A bulk donor with Rashba coupling, in a Zeeman field

In effective atomic units, H = ½p² + 1.5(σ_xp_y − σ_yp_x) − σ_z − 1/r, with Pauli matrices σ. Enclose E, the lowest level with J_z = L_z + σ_z/2 = −3/2 and odd parity in z, in the 3D continuum.

Bounds, including intermediate ones, are rounded outwards (lower ones down, upper ones up). Gaps and percentages come from the printed numbers.

Without the attraction, H₀ has the lowest band ½p² − √((1.5p_y)² + (1.5p_x)² + 1²). At its minimum the spin makes an angle with the field whose cosine is 4/9, and the energy is E₀ = −1.5²/2 − 1²/4.5 = −97/72.

Absorbing the coupling into a matrix gauge field costs at most (2.25 + 2.25)/2, so the diamagnetic inequality in z > 0 gives E ≥ −0.125 − 2.25 − 1 = −3.375. Giving 0.095p² to the attraction puts its lowest level in this sector, n = 3, at −(1/18)/0.19. Then the band of H₀ − 0.095p² starts at −1.5²/1.62 − 0.81·1²/4.5 = −353/225. Together, E ≥ −1.8613. From above, the trial function r² e^(−λr) with nℓ, m, spin = 3d, −1, ↓ has ⟨H⟩ = 0.5λ² − (1/3)λ + 1, and λ = 0.33 gives E ≤ 0.9445.

To prove E ≥ ε, show that H − ε has no negative eigenvalue. For a share t of the kinetic energy, write H − ε = [t(p² + λ²)/2 − 1/r] + W. The bracket is diagonal in the Sturmians, which are Coulomb functions with the common exponent λ and ⟨1/r⟩ = 1. Its entries are tλn − 1, with n = radial nodes + ℓ + 1, so only the first few are negative. If W ≥ 0, then W ≥ WP(PWP)⁻¹PW for any projector P (Aronszajn), and with P on a few Sturmians that leaves a finite matrix. For one function φ, with w = ⟨s, Wφ⟩ on each Sturmian s, the determinant changes sign, so that one negative eigenvalue is lifted, if ⟨φ, Wφ⟩ + Σw²/(tλn − 1) < 0. Sturmians left out of a table have w = 0.

Take t = 0.18, λ = 1.5 and ε = −1.76. Then the band of H₀ − 0.09p² starts at −1.5²/1.64 − 0.82·1²/4.5 ≥ −1.55418. That is at least ε + tλ²/2 = −1.5575, so W ≥ 0. For the single Sturmian φ with nℓ, m, spin = 3d, −1, ↓,
  Wφ = [3.69/r + 0.635 + 1.5(σ_xp_y − σ_yp_x) − σ_z]φ.
The table has each operator's element between s and φ at λ = 1. By scaling, w is their sum with the weights 0.635/1.5 ≈ 0.42333, 1.5 and −1/1.5 ≈ −0.66667, plus 3.69 for s = φ.
s (nℓ, m, spin) | overlap | σ_xp_y − σ_yp_x | σ_z | w | tλn − 1 | w²/(tλn − 1)
3d, −1, ↓ | 3 | 0 | −3 | 6.960 | −0.19 | −255.0
4d, −1, ↓ | −√6/2 | 0 | √6/2 | −1.335 | 0.08 | 22.28
4f, −2, ↑ | 0 | −√6 | 0 | −3.674 | 0.08 | 168.7
The last column and ⟨φ, Wφ⟩ = 6.960 add up to −57 < 0. That lifts the bracket's only negative entry, so E ≥ −1.76.

Now P takes all Sturmians with n ≤ N. The upper bound is Rayleigh–Ritz's in the same shells, with its own λ, and both are checked in interval arithmetic.
N | functions | λ | t | lower | upper | gap/binding | seconds, given λ
3 | 1 | 1.6 | 0.17 | −1.76 | 1.0 | 17 | 0.008
4 | 3 | 1.7 | 0.14 | −1.71 | −1.24 | 2.8 | 0.009
5 | 6 | 1.6 | 0.122 | −1.65 | −1.33 | 1.9 | 0.01
7 | 15 | 1.6 | 0.098 | −1.581 | −1.452 | 0.78 | 0.009
9 | 28 | 1.6 | 0.085 | −1.543 | −1.491 | 0.31 | 0.01
12 | 55 | 1.6 | 0.076 | −1.5206 | −1.5079 | 0.077 | 0.01
16 | 105 | 1.6 | 0.072 | −1.51310 | −1.51190 | 0.0073 | 0.02
22 | 210 | 1.6 | 0.072 | −1.512366 | −1.512343 | 1.4e-4 | 0.04
30 | 406 | 1.6 | 0.072 | −1.512353432 | −1.512353347 | 5.1e-7 | 0.2
The binding energy obeys 0.165131124 ≤ E₀ − E ≤ 0.165131210, and relative gaps use its lower end. The earlier lower bounds fall short of the best upper one by 1130% (diamagnetic inequality), 211% (shared kinetic energy) and 150% (one-function projection).

Perturbation theory from −1/18 adds 1 at first order, and −4.5 (ℓ = 3) at second order. Its total, −3.56, is below the best lower bound by 1240% of the binding energy.

Keeping only the lowest angular momenta, at N = 22 and the same λ, with t searched afresh:
max ℓ | its weight in ψ at N = 30 (uncertified) | lower | upper
2 | 0.0821 | −1.76 | 1.0
3 | 0.3100 | −1.71 | −1.26
4 | 0.0997 | −1.64 | −1.34
5 | 0.2325 | −1.62 | −1.430
6 | 0.0599 | −1.575 | −1.459

The best Ritz function's moments (uncertified), with the first trial's in brackets, are ⟨1/r⟩ ≈ 0.274 (0.110), ⟨r⟩ ≈ 4.29 (10.6), ⟨σ_xp_y − σ_yp_x⟩ ≈ −1.25 (0) and ⟨σ_z⟩ ≈ 0.435 (−1.00).

Other levels, bounded the same way:
sector | level | lower | upper | level − E ≥ | ≤
J_z = 1/2, even in z | 1 | −2.31216 | −2.31215 | −0.79981 | −0.79979
J_z = −1/2, even in z | 1 | −2.04299 | −2.04298 | −0.53064 | −0.53062
J_z = 3/2, even in z | 1 | −1.81830 | −1.81829 | −0.30595 | −0.30593

The sector's lowest level of H + gσ_z is concave in g, and its slope is the mean ⟨σ_z⟩. So the chords between lower bounds at ±g and E ≤ −1.512353347 enclose that mean.
g | lower at g | lower at −g | mean ≥ | ≤
0.3 | −1.401397441 | −1.662190566 | 0.36 | 0.50
0.03 | −1.499492352 | −1.525603867 | 0.428 | 0.442
0.003 | −1.511049787 | −1.513660970 | 0.4345 | 0.4359